Bounds from closed walks for the attractive Hubbard model on the plaquette ladder at n = 1

Spin-½ electrons move on an infinite one-dimensional lattice with sites A, B, C and D in each cell. Each cell's bonds, with the far end's cell offset in brackets, are of three types:
  α (in plaquettes): A–B, C–D, with t = 1
  β (in plaquettes): A–C, B–D, with t = 1
  γ (between plaquettes): B–A(1), D–C(1), with t = 0.3
Each site has three bonds.

  H = −Σ_bonds t T_ij + Σ_sites U d_i,

with T_ij = Σ_σ (c†_iσ c_jσ + h.c.), n_i = n_i↑ + n_i↓ and d_i = n_i↑ n_i↓. Here U = −4. There is n = 1 electron per site, and e is the ground-state energy per site. What do closed walks prove about e and ⟨d⟩?

Bounds are rounded outwards (lower ones down, upper ones up). Gaps come from the printed bounds, as does the percentage after “at least”, which is rounded down.

The Langer–Mattis bound. The lattice is bipartite, with A and D on one side and B and C on the other, so averaging over particle–hole conjugation makes every ⟨n_iσ⟩ = ½. Then b_iσ = (2n_i,−σ − 1)c_iσ has {b, b†} = 1 and ⟨{c, b†}⟩ = 0, so c and b obey Pauli's principle as two orbitals would. Since d = (c†b + b†c)/4 + n_σ/2, H is quadratic in them apart from U/4 per site, and a level ε of the hopping matrix gives the block [[ε, −0.5], [−0.5, 0]] for each spin. Filling the negative levels gives
  e ≥ −1 − avg √(ε² + 1),
where avg is the mean over that matrix's spectrum. The Fermi sea in a staggered potential ±Δ, averaged over its sign, has ⟨d_i⟩ = ¼ + m_i², m_i being its staggered shift of ⟨n_i↑⟩. With |U|m² ≥ 2Δm − Δ²/|U|,
  e ≤ −1 + Δ²/4 − avg √(ε² + Δ²).

At wave number k the levels solve ε⁴ − (4.18 + 1.2 cos k)ε² + 0.1881 + 0.108 cos k + 0.18 cos 2k = 0. Let w count the walks of j steps to each site, weighted by the product of their t. Then Σw², averaged over the start, is M_2j = avg ε^2j.
  From A (and likewise B, C and D), by j:
    1: 1 on B, C; 0.3 on B(−1). Σw² = 2.09.
    2: 2.09 on A; 2 on D; 0.6 on D(−1); 0.3 on A(−1), A(1). Σw² = 8.9081.
    3: 4.27 on C; 4.18 on B; 1.527 on B(−1); 0.9 on C(−1), C(1); 0.3 on B(1); 0.09 on B(−2). Σw² = 39.755129.
    4: 8.9081 on A; 8.72 on D; 3.708 on D(−1); 2.454 on A(−1), A(1); 1.2 on D(1); 0.36 on D(−2); 0.09 on A(−2), A(2). Σw² ≈ 182.77.
    5: 18.7405 on C; 18.3643 on B; 8.83443 on B(−1); 6.27 on C(−1), C(1); 3.681 on B(1); 1.1862 on B(−2); 0.45 on C(−2), C(2); 0.09 on B(2); 0.027 on B(−3). Σw² ≈ 860.50.
Carried on to j = 6, this gives M_2 = 2.09, M_4 = 8.9081, M_6 = 39.755129, M_8 ≈ 182.77, M_10 ≈ 860.50 and M_12 ≈ 4127.8. Numbers marked ≈ are rounded from exact fractions, which the later steps use.

In x = ε², the square root has negative even derivatives and positive odd ones. So Gauss's quadrature overestimates its mean, and Radau's, with an extra node at x = 0, underestimates it.
  One Gauss node, at M_2: e ≥ −1 − √(2.09 + 1) ≥ −2.7579.
  One Radau node, at M_4/M_2 ≈ 4.2622 with weight M_2²/M_4 ≈ 0.49035, and Δ = 1.6: −1 + 0.64 − (0.50965) × 1.6 − (0.49035)√(4.2622 + 2.56) gives e ≤ −2.4562.
More nodes are zeros of the orthogonal polynomials P_(j+1) = εP_j − a_j P_(j−1), with a_j = 2.09, 454/209, ≈0.39352, ≈2.8030, ≈0.97827, ≈0.43938. An equation with ≈ has rounded coefficients, and the nodes solve the exact one. Each sum is of weight × square root, and its bound is certified from unrounded values.
  Gauss, to M_6: x² − 4.6558x + 0.82246 ≈ 0 at 0.18392 and 4.47185; 0.55548 × 1.08808 + 0.44452 × 2.33920 ≈ 1.64423, so e ≥ −2.6443.
  Radau, to M_8, Δ = 1.6: x² − 7.4587x + 12.769 ≈ 0 at 2.662220 and 4.796507; 0.476823 × 1.600000 + 0.196517 × 2.285218 + 0.326660 × 2.712288 ≈ 2.097997, so e ≤ −2.4579.
  Gauss, to M_10: x³ − 8.437x² + 17.324x − 0.80459 ≈ 0 at 0.04754, 3.37582 and 5.01364; 0.50212 × 1.02349 + 0.26259 × 2.09185 + 0.23529 × 2.45227 ≈ 1.64021, so e ≥ −2.6403.
  Radau, to M_12, Δ = 1.6: x³ − 8.8764x² + 20.601x − 6.4152 ≈ 0 at 0.36705, 3.46452 and 5.04481; 0.41702 × 1.60000 + 0.09061 × 1.71086 + 0.27032 × 2.45449 + 0.22205 × 2.75768 ≈ 2.09809, so e ≤ −2.4580.
Walks of 16, 24 or 32 steps give −2.6402 ≤ e ≤ −2.4581, in <0.1 s. By Radau's rule the lower formula is at most −2.6401.

Anderson's bound instead spreads one cell of H − μN over equivalent terms of an operator h on the sites A0 B0 C0 D0 A1 C1, numbered from 1, and takes its lowest level over all particle numbers. Sites are named by position, so B1 is site B of cell 1. The best weights, at μ = −2.01, round to
  h = −2(T_12 + T_34)/2 − 0.75 T_13 − 1.24 T_24 − 0.01 T_56 − 0.6(T_25 + T_46)/2 − 5.05(d_1 + d_3)/2 − 11.04(d_2 + d_4)/2 + 0.09(d_5 + d_6)/2 + 2.54(n_1 + n_3)/2 + 5.53(n_2 + n_4)/2 − 0.03(n_5 + n_6)/2.
With 0, 1, 2, … electrons the lowest levels are about 0.00, −0.23, −1.85, −1.89, −2.159, −2.174, −2.181, −2.159, −2.13, −1.85, −1.79, −0.17, 0.08. The proved minimum gives e ≥ [−2.1808 − 2.01 × 4]/4 = −2.5552. A separate certificate, not shown, has less rounded coefficients, and its own minimum over all particle numbers gives −2.5551.
Below, U varies, and the best bounds' gap is relative to U/2 minus the upper bound.
U | Langer–Mattis | cluster | upper bound | gap
−1 | −1.4310 | −1.4732 | −1.3691 | 7.1%
−2 | −1.8132 | −1.7921 | −1.6933 | 14%
−4 | −2.6402 | −2.5551 | −2.4581 | 21%
−8 | −4.4298 | −4.3411 | −4.2523 | 35%
−16 | −8.2460 | −8.1854 | −8.1294 | 43%
The cluster is better at U = −2, −4, −8 and −16. At large |U| the two formulas tend to U/2 − 4.18/|U| and U/2 − 2.09/|U|.

At U = −4, a matrix-product state of bond dimension 100 improves the upper bound to −2.5361, so at least 42% of the gap between the two 32-step bounds lies on the upper side. Thus −2.5551 ≤ e ≤ −2.5361. The lower bound comes from the separate certificate for the cluster. Since e is concave in U with slope ⟨d⟩, the chord to U = −2 gives ⟨d⟩ ≥ (−1.7921 + 2.5361)/2 ≥ 0.372, and that to U = −8 gives ⟨d⟩ ≤ (−2.5361 + 4.3411)/4 ≤ 0.452. Uncertified, the lower formula's slope is 0.428, and the best trial state has 0.426.